Weighted clusters for the SU(4) Heisenberg model on the pendant-spin PtS net, J = (1, 1, 1)

SU(4) spins, each with four colours, sit on the infinite PtS net with one extra site hanging from every site. Its 3D cell has eight sites (A1, A2, B1, B2, C1, C2, D1, D2), and B1(0,1,0) is B1 shifted by (0,1,0) cells. Each cell's twelve bonds form three symmetry classes:
class 1, J₁ = 1: A1–B1, A1–B1(0,1,0), A1–B2, A1–B2(0,1,0), A2–B1, A2–B1(1,0,0), A2–B2(0,0,−1), A2–B2(1,0,−1) (making a connected net)
class 2, J₂ = 1: A1–C2, A2–C1 (to the pendant sites, making dimers)
class 3, J₃ = 1: B1–D1, B2–D2 (to the pendant sites, making dimers)
H = Σ J Pᵢⱼ counts each bond once. Pᵢⱼ swaps two sites' colours. Bound the ground-state energy per site, e.

Bounds are rounded outwards (lower ones down, upper ones up). Gaps and percentages come from the printed numbers.

Let p₁, p₂, p₃ be the means of ⟨P⟩ over each class. Then e = p₁ + 0.25 p₂ + 0.25 p₃. The contents of Young diagrams with at most four rows show p₃ ≥ −1 on a bond and 4p₁ + p₂ ≥ −3 on a five-arm star (A1, B1, B2, C2, B1(0,1,0), B2(0,1,0)). Multiplying by 0.25 and 0.25 and summing gives e ≥ −1.0000.

Any state bounds e from above. These repeat a unit along the given cell vectors, perhaps with commuting or disjoint gates on top, so that interval arithmetic can evaluate them on the infinite lattice.
optimized unit | repeated by | e ≤
eight unentangled spins | (1,0,0) (0,1,0) (0,0,1) | 10⁻⁶
two 8-site clusters | (1,1,0) (1,−1,0) (0,0,1) | −0.6362
two 8-site clusters joined by four 2-site gates | (1,1,0) (1,−1,0) (0,0,1) | −0.6580

For Anderson's cluster bound, spread one cell's total couplings, 8 for p₁, 2 for p₂ and 2 for p₃, over the matching terms in a cluster, to make an operator W. Averaged over its symmetry copies, ⟨W⟩ = 8e in the ground state, so e ≥ λ/8 for its lowest eigenvalue λ. The weights can be tuned, and other terms added with weights that cancel over equivalent places, since neither changes that average. These are four of 22 clusters tried with tuned weights, each the best trade-off of bound and simplicity in its size range, except III, picked as a weaker contrast:
I, a class-1 bond with four of its eight neighbours: A1, B1, B2, C2, D1, B1(0,1,0)
II, B1 with its five neighbours and two further sites: B1, A1(0,−1,0), A1, A2, A2(−1,0,0), D1, B2(0,0,−1), C2(0,−1,0)
III, a class-1 square with four of its twelve neighbours: A1, B1, A1(0,−1,0), B2, D1, D2, C2, C2(0,−1,0)
IV, A1 with its five neighbours and four further sites: A1, C2, B1, B2, B1(0,1,0), B2(0,1,0), D1, D2, D1(0,1,0), D2(0,1,0)

The table has certified lower bounds on e, with the number of free weights in brackets. The gap is from a row's best bound to the best trial state's energy, relative to 1.0330, that state's depth below the infinite-temperature energy 0.375.
cluster | sites | bonds by class | equal weights | tuned weights | added pair terms | added three-site terms | gap | seconds
I | 6 | 3+1+1 | −1.1597 | −1.0785 (2) | −1.0777 (4) | −1.0776 (6) | 41% | 0.4
II | 8 | 6+1+1 | −1.0626 | −0.9465 (3) | −0.9366 (8) | −0.9340 (20) | 27% | 0.9
III | 8 | 4+2+2 | −1.0699 | none free | none free | none free | 40% | <0.1
IV | 10 | 4+1+4 | −0.9169 | none free | none free | not run | 25% | 0.5

Number the sites of IV from 1 to 10. Equal weights put 2 for p₁ on 1–3, 1–4, 1–5, 1–6; 2 for p₂ on 1–2; 0.5 for p₃ on 3–7, 4–8, 5–9, 6–10. For the Young diagrams [4,4,1,1], [4,3,2,1], [3,3,3,1], [3,3,2,2], [4,2,2,2], W's lowest levels are −7.3351, −7.2540, −7.2104, −7.1986, −7.1725, and no other sector goes below the least of them. Interval Cholesky factorization proves W ≥ −7.3352, so e ≥ −0.9169.

So −0.9169 ≤ e ≤ −0.6580, which is 0.6580 to 0.9169 below the unentangled state's 0.
uncertified mean | optimum of cluster IV | best trial state | difference × coefficient in e
p₁ | −0.4751 | −0.1837 | 0.2914
p₂ | −0.9949 | −0.9487 | 0.0116
p₃ | −0.7722 | −0.9487 | −0.0441
The last column adds up to 0.2589, which is cluster IV's gap.

Retuning cluster II, without added terms, at other values of J₂ gives these bounds, beside its uncertified means:
J₂ | e ≥ | p₁ | p₂ | p₃
0.25 | −0.7888 | −0.51 | −0.72 | −0.95
0.5 | −0.8374 | −0.49 | −0.82 | −0.96
0.75 | −0.8906 | −0.48 | −0.88 | −0.97
1.25 | −1.0039 | −0.47 | −0.93 | −0.97
1.5 | −1.0623 | −0.47 | −0.94 | −0.98
2 | −1.1812 | −0.46 | −0.96 | −0.98
Used as a trial state at another J₂, the original ground state has energy e + (0.25 p₂)(J₂ − 1), which can't be below that row's bound. Since e ≤ −0.6580, J₂ = 0.25 gives p₂ ≤ (−0.7888 + 0.6580)/(−0.1875) ≤ 0.698.